Weighted clusters for the spin-1/2 XY model in a field on the Lieb lattice, Δ = 0, h = 1

Spins 1/2 sit on the infinite Lieb lattice (a square lattice with an extra site on every bond). Its 2D cell has three sites (A, B1, B2), and B1(0,1) is B1 shifted by (0,1) cells. Each cell's four bonds are equivalent, with J = 1: A–B1, A–B1(0,1), A–B2, A–B2(1,0).
H = Σ J (SˣᵢSˣⱼ + SʸᵢSʸⱼ + Δ SᶻᵢSᶻⱼ) − h Σ Sᶻᵢ counts each bond once, with Δ = 0, h = 1 and ħ = 1. Bound the ground-state energy per site, e.

Bounds are rounded outwards (lower ones down, upper ones up), and the levels in the term-by-term sum down; a tiny safety margin can shift even round values. Gaps and percentages come from the printed numbers.

Let t be the mean of ⟨SˣSˣ + SʸSʸ⟩ over the bonds, z that of ⟨SᶻSᶻ⟩ over the bonds and m(A), m(B) those of ⟨Sᶻ⟩ over each letter's sites. Then e = (4/3)t − (1/3)m(A) − (2/3)m(B). Let each bond take the field 0.25 |J| from an A site and 0.5 |J| from a B site. One bond splits by its total Sᶻ, with levels ±√0.265625, −0.375, 0.375. Term by term, e ≥ −(4/3) × 0.5154 = −0.6872.

Any state bounds e from above. These repeat a unit along the given cell vectors, perhaps with commuting or disjoint gates on top, so that interval arithmetic can evaluate them on the infinite lattice.
optimized unit | repeated by | e ≤
three unentangled spins | (1,0) (0,1) | −0.5270
three spins with 4 commuting gates exp(−iθSᶻSᶻ), one a bond, in local axes | (1,0) (0,1) | −0.5380
one 16-site and one 8-site cluster | (2,2) (2,−2) | −0.5375
one 12-site cluster joined by three 4-site gates | (2,0) (0,2) | −0.5425

For Anderson's cluster bound, spread one cell's total couplings, 4 for t, 0 for z, −1 for m(A) and −2 for m(B), over the matching terms in a cluster, to make an operator W. Averaged over its symmetry copies, ⟨W⟩ = 3e in the ground state, so e ≥ λ/3 for its lowest eigenvalue λ. The weights can be tuned, and other terms added with weights that cancel over equivalent places, since neither changes that average. These are six of 44 clusters tried with tuned weights, each the best trade-off of bound and simplicity in its size range, except III, picked as a weaker contrast:
I, a bond with two of its four neighbours and one further site: A, B1, A(0,−1), B1(0,1), A(0,1)
II, A with its four neighbours and two further sites: A, B1, B1(0,1), B2, B2(1,0), A(1,0), A(−1,0)
III, an octagon: A, B1, A(0,−1), B2(0,−1), A(−1,−1), B1(−1,0), A(−1,0), B2
IV, A with its four neighbours and four further sites: A, B1, B2, B1(0,1), B2(1,0), A(1,0), A(−1,0), A(0,1), A(0,−1)
V, a bond with its four neighbours and five further sites: A, B1, A(0,−1), B1(0,1), A(0,1), B1(0,−1), B2, B2(1,0), B1(0,2), A(1,0), A(−1,0)
VI, an octagon with six of its eight neighbours: A, B1, A(0,−1), B2(0,−1), A(−1,−1), B1(−1,0), A(−1,0), B2, B1(−1,1), B1(−1,−1), B1(0,1), B1(0,−1), B2(−1,0), B2(−1,−1)

The table has certified lower bounds on e, with the number of free weights in brackets. The gap is from a row's best bound to the best trial state's energy, relative to that energy's magnitude, 0.5425.
cluster | sites | bonds | equal weights | tuned weights | added pair terms | added three-site terms | gap | seconds
I | 5 | 4 | −0.5871 | −0.5735 (3) | none free | −0.5735 (4) | 5.7% | 0.1
II | 7 | 6 | −0.6001 | −0.5603 (6) | −0.5600 (8) | −0.5597 (16) | 3.2% | 0.6
III | 8 | 8 | −0.5691 | none free | none free | none free | 4.9% | 0.3
IV | 9 | 8 | −0.5763 | −0.5567 (3) | none free | −0.5567 (4) | 2.6% | 0.7
V | 11 | 10 | −0.5771 | −0.5545 (12) | −0.5535 (26) | −0.5532 (100) | 2.0% | 5
VI | 14 | 14 | −0.5696 | −0.5536 (18) | −0.5513 (76) | not run | 1.6% | 39
On VI, tuned weights close 59% of the gap from −0.5696 and added pair terms 8.5%. The 7 sites of II beat the 8 of III by 0.0094.

Number the sites of V from 1 to 11. Each row's terms share its weight evenly.
for | terms | equal weight | mean in a ground state of that W | tuned weight
t | 1–2, 1–4 | 0.8 | −0.235 | 1.26
t | 1–7, 1–8 | 0.8 | −0.226 | 1
t | 2–3, 4–5 | 0.8 | −0.224 | 0.92
t | 3–6, 5–9 | 0.8 | −0.149 | 0.15
t | 7–11, 8–10 | 0.8 | −0.096 | 0.67
z | 1–2, 1–4 | 0 | −0.028 | 0.1
z | 1–7, 1–8 | 0 | −0.022 | 0.29
z | 2–3, 4–5 | 0 | 0.015 | −0.25
z | 3–6, 5–9 | 0 | 0.067 | 0.01
z | 7–11, 8–10 | 0 | 0.145 | −0.15
m(A) | 1 | −0.2 | 0.064 | −0.76
m(A) | 3, 5 | −0.4 | 0.211 | −0.15
m(A) | 10, 11 | −0.4 | 0.429 | −0.09
m(B) | 2, 4 | −2/3 | 0.296 | −1.05
m(B) | 6, 9 | −2/3 | 0.422 | −0.06
m(B) | 7, 8 | −2/3 | 0.359 | −0.89
Equal weights let t be −0.235 on 1–2 but −0.096 on the equivalent 7–11. Tuning gives these two terms the weights 0.63 and 0.34, and both means become −0.190 in a mixture of the tuned W's lowest states. For total Sᶻ = 1/2, 3/2, 5/2, 7/2, 9/2, W's lowest levels are −1.5978, −1.6432, −1.6638, −1.6633, −1.6354, and no other sector goes below the least of them. With these rounded weights, interval Cholesky factorization proves W ≥ −1.6638, so e ≥ −0.5546. The table's −0.5545 comes from a separate certificate, with the weights tuned to seven decimals.

That optimum still tells apart operators that the lattice makes equivalent. Added terms equalize the set below, the best of up to four tried, using two of the 14 further free weights.
added terms | mean beforehand | weight
SˣSˣ + SʸSʸ on 1–6, 1–9 | −0.137 | 0.2
SˣSˣ + SʸSʸ on 2–5, 3–4 | −0.158 | −0.075
SˣSˣ + SʸSʸ on 7–10, 8–11 | −0.163 | −0.125
The 16 earlier weights are now 1.121, 1.249, 0.86, −0.089, 0.859, 0.314, 0.129, −0.373, 0.28, −0.35, −0.852, −0.121, −0.027, −0.949, −0.113, −0.938. With this rounding, W ≥ −1.6608, so e ≥ −0.5536, a gain of 0.001. The table's −0.5535 comes from a separate certificate, with all 26 free weights tuned to seven decimals.

The best lower bound is the table's entry for VI with added pair terms, whose certificate isn't printed. So −0.5513 ≤ e ≤ −0.5425, which is 0.0155 to 0.0243 below the unentangled state's −0.5270. Diagonalizing 12 sites with periods (2,0) (0,2) gives an uncertified −0.5538, which the lower bound rules out for the infinite lattice.
uncertified mean | optimum of cluster VI | best trial state | difference × coefficient in e
t | −0.1879 | −0.1710 | 0.0225
z | 0.0423 | 0.0588 | 0.0000
m(A) | 0.2083 | 0.2301 | −0.0073
m(B) | 0.3470 | 0.3568 | −0.0065
The last column adds up to 0.0087, which differs from cluster VI's gap of 0.0088 owing to rounding.

Retuning cluster V, without added terms, at other values of h gives these bounds, beside its uncertified means:
h | e ≥ | t | z | m(A) | m(B)
0.25 | −0.4071 | −0.29 | −0.06 | 0.03 | 0.12
0.5 | −0.4404 | −0.27 | −0.05 | 0.06 | 0.21
0.75 | −0.4897 | −0.24 | −0.01 | 0.13 | 0.29
1.25 | −0.6391 | −0.11 | 0.13 | 0.35 | 0.42
1.5 | −0.7501 | 0.00 | 0.25 | 0.50 | 0.50
2 | −1.0001 | 0.00 | 0.25 | 0.50 | 0.50
Used as a trial state at another h, the original ground state has energy e + (−(1/3)m(A) − (2/3)m(B))(h − 1), which can't be below that row's bound. Since e ≤ −0.5425, h = 1.25 gives (1/3)m(A) + (2/3)m(B) ≤ (−0.6391 + 0.5425)/(−0.25) ≤ 0.387 and h = 0.75 gives (1/3)m(A) + (2/3)m(B) ≥ (−0.4897 + 0.5425)/0.25 ≥ 0.211.